Two-electron density-matrix bounds for MoF₆, (12e, 12o)

The model geometry is Oh, with these bond lengths in Å: each Mo–F 1.82. H is the Coulomb Hamiltonian of 12 electrons in the 12 natural orbitals of a ¹Ag CASSCF/def2-SVP (core potential on Mo) solution, with 28 inner orbitals (7 ag, 1 b₁g, 1 b₂g, 1 b₃g, 6 b₁u, 6 b₂u, 6 b₃u) kept full. This finite model is defined by its integrals in double precision, and its lower bounds say nothing about the continuum.

Orbitals (D2h labels; main atomic weights; outer means beyond the valence shells):
1 (ag): nonbonding; F1/F4 2p 44%, F2/F5 2p 34%
2 (b₃g): π(Mo–F); F2/F5 2p 45%, F1/F4 2p 29%
3 (ag): σ(Mo–F); F2/F5 2p 38%, F1/F4 2p 31%, Mo 4d 29%
4 (b₂g): π(Mo–F3, Mo–F6); F3/F6 2p 75%, Mo 4d 20%
5 (b₁g): π(Mo–F3, Mo–F6); F3/F6 2p 74%, Mo 4d 21%
6 (ag): σ(Mo–F3, Mo–F6); F3/F6 2p 63%, Mo 4d 28%
7 (ag): σ*(Mo–F3, Mo–F6); Mo 4d 57%, F3/F6 2p 19%
8 (b₁g), 9 (b₂g): π*(Mo–F); Mo 4d 72%, F3/F6 2p 14%
10 (ag): σ*(Mo–F); Mo 4d 58%, F1/F4 2p 15%
11 (b₃g): π*(Mo–F); Mo 4d 72%, F2/F5 2p 14%
12 (ag): outer

The determinant Φ with occupations |222222000000⟩ lies at −663.7161 hartree. E is H's lowest singlet eigenvalue, in millihartree (mEh) from there, and −E will be called the correlation energy. How closely does each positivity condition bound E, and what does it forbid?

Energy bounds are rounded outwards (lower ones down, upper ones up). The gaps and percentages that follow come from the printed numbers, and are rounded down where marked ≥.

⟨H⟩ is linear in the one- and two-electron density matrices (the moments), so its minimum under conditions that every state obeys is a lower bound, here certified in interval arithmetic. The minimizing moments are called the optimum. With annihilators a, occupations n = a†a and their total N, ⟨B†B⟩ ≥ 0 for any linear combination B of monomials aa (D), a†a† (Q) or a†a (G). For aaa (T1) or a†aa (T2), the three-electron terms cancel in ⟨B†B + BB†⟩ ≥ 0. The moments are spin-invariant, and obey the sum rules ⟨X(N − 12)⟩ = ⟨XS_z⟩ = 0 for X = 1 or a†a. So the 12 electrons form 21 singlet and 45 triplet pairs, as do the 12 holes. The 1,482 distinct moments fill blocks of these sizes.
operators | Ag | B₁g | B₂g | B₃g
D, Q, spin 0 | 30 | 16 | 16 | 16
D, Q, spin 1 | 18 | 16 | 16 | 16
G, spin 0 | 48 | 32 | 32 | 32
G, spin 1 | 48 | 32 | 32 | 32
T1, spin 1/2 | 158 | 138 | 138 | 138
T1, spin 3/2 | 46 | 58 | 58 | 58
T2, spin 1/2 | 480 | 416 | 416 | 416
T2, spin 3/2 | 204 | 196 | 196 | 196

H couples Φ by V = 122 mEh to a function with occupations |211222000110⟩ that lies Δ = 1357 above it, so those two alone reach about Δ/2 − √(V² + Δ²/4) = −11. Full CI (57,168 ¹Ag functions) gives a state Ψ with the leading weights |222222000000⟩ 0.949, |211222000110⟩ 0.0055, |222112011000⟩ 0.0054, |222211110000⟩ 0.0051, |222121101000⟩ 0.0050, |222022002000⟩ 0.0027 and occupations 1.991, 1.983, 1.983, 1.980, 1.979, 1.979, 0.023, 0.021, 0.021, 0.018, 0.017, 0.005. Ψ proves E ≤ −87.349 and is numerically exact, so a lower bound's gap to that is its own slack. Among cheaper upper bounds, CISD (199 functions) gives −79.3, CISDT (1,539 functions) gives −83.9 and CISDTQ (7,206 functions) gives −86.59.

In the ladder, Pauli caps each spin orbital at one electron. An eigenvalue is the least value of a condition's mean square over B with coefficients of norm 1, and the last column has those below −10⁻⁵ of the next two conditions, at each optimum.
conditions | E ≥ | gap | gap over −E | seconds | eigenvalues
D | −5831 | 5743.651 | 6576% | 0.9 | Q −5.0, G −30
D+Pauli | −5146 | 5058.651 | 5791% | 1.1 | Q −1.0, G −10
DQ | −817 | 729.651 | 835% | 1.4 | G −2.5, T1 −0.22
DG | −93.97 | 6.621 | 7.6% | 1.7 | Q −0.024, T1 −0.022
DQG | −92.01 | 4.661 | 5.3% | 1.7 | T1 −0.0018, T2 −0.0029
DQG+T1 | −89.89 | 2.541 | 2.9% | 6.6 | T2 −0.00069
DQG+T2 | −87.578 | 0.229 | 0.26% | 52 | –
DQG+T1+T2 | −87.578 | 0.229 | 0.26% | 51 | –

D alone lets orbital 6 [σ(Mo–F3, Mo–F6)] hold 4.95 electrons, and Pauli closes 12% of the D gap.

The D+Pauli optimum violates Q, for example on orbital 3 [σ(Mo–F)]. For B = a†₃↑a†₃↓, B†B = (1−n₃↑)(1−n₃↓) = 1 − n₃↑ − n₃↓ + n₃↑n₃↓ has the mean 0.003 in Ψ, but −0.997 in that optimum. In all, Q closes 86% of the D+Pauli gap. Imposing this inequality alone gives E ≥ −4883, or 6.1% of the gain from Q.

The DQ optimum violates G, for example on orbitals 3 [σ(Mo–F)], 6 [σ(Mo–F3, Mo–F6)], 7 [σ*(Mo–F3, Mo–F6)] and 10 [σ*(Mo–F)]. Take B₁ = a†₇↑a₆↑, B₂ = a†₇↓a₆↓ and B₃ = a†₃↑a₁₀↑.
rounded mean of | Ψ | DQ
B₁†B₁ = n₆↑(1−n₇↑) = n₆↑ − n₆↑n₇↑ | 0.988 | 0.898
B₂†B₂ = n₆↓(1−n₇↓) = n₆↓ − n₆↓n₇↓ | 0.988 | 0.898
B₃†B₃ = (1−n₃↑)n₁₀↑ = n₁₀↑ − n₃↑n₁₀↑ | 0.008 | 0.102
B₁†B₂ = a†₆↑a₇↑a†₇↓a₆↓ = −a†₆↑a†₇↓a₇↑a₆↓ | 0.006 | 0.006
B₁†B₃ = a†₆↑a₇↑a†₃↑a₁₀↑ = −a†₃↑a†₆↑a₁₀↑a₇↑ | −0.012 | −0.302
B₂†B₃ = a†₆↓a₇↓a†₃↑a₁₀↑ = −a†₃↑a†₆↓a₁₀↑a₇↓ | −0.021 | −0.299
For B = B₁ + B₂ + 3B₃, the last column gives ⟨B†B⟩ = 0.898 + 0.898 + 9×0.102 + 2×0.006 − 6×0.302 − 6×0.299 = −0.880, against 1.862 in Ψ. In all, G closes 99.4% of the DQ gap. Imposing this 3×3 block alone gives E ≥ −813, or 0.6% of the gain from G. All of G on these 4 orbitals gives E ≥ −773, or 6.1% of that gain.

The DG optimum violates Q, for example on orbitals 3 [σ(Mo–F)] and 6 [σ(Mo–F3, Mo–F6)]. Take B₁ = a†₆↑a†₆↓ and B₂ = a†₃↑a†₃↓.
rounded mean of | Ψ | DG
B₁†B₁ = (1−n₆↑)(1−n₆↓) = 1 − n₆↑ − n₆↓ + n₆↑n₆↓ | 0.0030 | 0.0025
B₂†B₂ = (1−n₃↑)(1−n₃↓) = 1 − n₃↑ − n₃↓ + n₃↑n₃↓ | 0.0028 | 0.0021
B₁†B₂ = a₆↓a₆↑a†₃↑a†₃↓ = a†₃↑a†₃↓a₆↓a₆↑ | 0.0007 | −0.0053
In the last column the cross term's size exceeds the Cauchy–Schwarz limit √(0.0025×0.0021) = 0.0023. For B = B₁ + B₂, ⟨B†B⟩ = 0.0025 + 0.0021 − 2×0.0053 = −0.0060, against 0.0072 in Ψ. In all, Q closes 30% of the DG gap. Imposing this 2×2 block alone gains next to nothing. All of Q on these 2 orbitals gains next to nothing.

The DQG optimum violates T1, for example on orbitals 3 [σ(Mo–F)], 4 [π(Mo–F3, Mo–F6)], 6 [σ(Mo–F3, Mo–F6)] and 9 [π*(Mo–F)]. Take B₁ = a₉↑a₆↑a₄↑ and B₂ = a₉↑a₄↑a₃↑ (braces are anticommutators).
rounded mean of | Ψ | DQG
{B₁†, B₁} = n₄↑n₆↑n₉↑ + (1−n₄↑)(1−n₆↑)(1−n₉↑) = 1 − n₄↑ − n₆↑ − n₉↑ + n₄↑n₆↑ + n₄↑n₉↑ + n₆↑n₉↑ | 0.0002 | 0.0002
{B₂†, B₂} = n₃↑n₄↑n₉↑ + (1−n₃↑)(1−n₄↑)(1−n₉↑) | 0.0003 | −0.0002
{B₁†, B₂} = −[n₄↑n₉↑ − (1−n₄↑)(1−n₉↑)]a†₆↑a₃↑ = (1 − n₄↑ − n₉↑)a†₆↑a₃↑ | 0.0000 | 0.0006
The last column's −0.0002 for B₂ is already impossible, and the cross term makes it worse. For B = B₁ − B₂, ⟨B†B + BB†⟩ = 0.0002 − 0.0002 − 2×0.0006 = −0.0012, against 0.0005 in Ψ. In all, T1 closes 45% of the DQG gap. Imposing this 2×2 block alone gains next to nothing. All of T1 on these 4 orbitals gains next to nothing.

The DQG optimum violates T2, for example on orbitals 5 [π(Mo–F3, Mo–F6)], 8 [π*(Mo–F)] and 10 [σ*(Mo–F)]. For B = a†₁₀↑a₈↑a₅↑, {B†, B} = n₅↑n₈↑(1−n₁₀↑) + (1−n₅↑)(1−n₈↑)n₁₀↑ = n₁₀↑ + n₅↑n₈↑ − n₅↑n₁₀↑ − n₈↑n₁₀↑ has the mean 0.0004 in Ψ, but −0.0003 in that optimum. In all, T2 closes 95% of the DQG gap. Imposing this inequality alone gains next to nothing. All of T2 on these 3 orbitals gains next to nothing.

T2 closes 91% of the DQG+T1 gap. Its eigenvalue −0.00069 at that optimum belongs to B = 0.27 a†₃↑a₉↑a₄↑ + 0.18 a†₉↓a₁₀↓a₉↑ − 0.18 n₉↑a₁₀↑ + 0.18 a†₄↑a₉↑a₆↑ + 0.17 a†₈↑a₁₁↑a₉↑ + …

The optima's moments, here and above, are uncertified. In this selection, n with no arrow counts both spins, and S is an orbital's spin.
rounded mean of | Ψ | DQG+T1+T2 | DQG+T1 | DQG | DQ
n₁ | 1.991 | 1.991 | 1.991 | 1.990 | 1.915
n₂ | 1.983 | 1.983 | 1.982 | 1.981 | 1.766
n₃ | 1.983 | 1.982 | 1.982 | 1.981 | 1.795
n₄ | 1.980 | 1.979 | 1.978 | 1.978 | 1.766
n₅ | 1.979 | 1.979 | 1.978 | 1.978 | 1.767
n₆ | 1.979 | 1.979 | 1.978 | 1.977 | 1.796
n₇ | 0.023 | 0.023 | 0.024 | 0.024 | 0.204
n₈ | 0.021 | 0.021 | 0.022 | 0.023 | 0.233
n₉ | 0.021 | 0.021 | 0.022 | 0.023 | 0.234
n₁₀ | 0.018 | 0.019 | 0.020 | 0.020 | 0.205
n₁₁ | 0.017 | 0.017 | 0.019 | 0.020 | 0.237
n₁₂ | 0.005 | 0.005 | 0.005 | 0.006 | 0.081
a†₁₁↑a†₁₁↓a₂↓a₂↑ | −0.053 | −0.053 | −0.055 | −0.055 | −0.261
a†₈↑a†₈↓a₅↓a₅↑ | −0.053 | −0.053 | −0.056 | −0.056 | −0.268
a†₇↑a†₇↓a₆↓a₆↑ | −0.049 | −0.049 | −0.053 | −0.054 | −0.270
S₅·S₈ | −0.010 | −0.010 | −0.010 | −0.010 | −0.051
S₄·S₉ | −0.010 | −0.010 | −0.010 | −0.010 | −0.052

So −87.578 ≤ E ≤ −87.349. CISD provably holds at least 79.3/92.01 ≥ 86.1% of the correlation energy by DQG, and 79.3/87.578 ≥ 90.5% by DQG+T1+T2.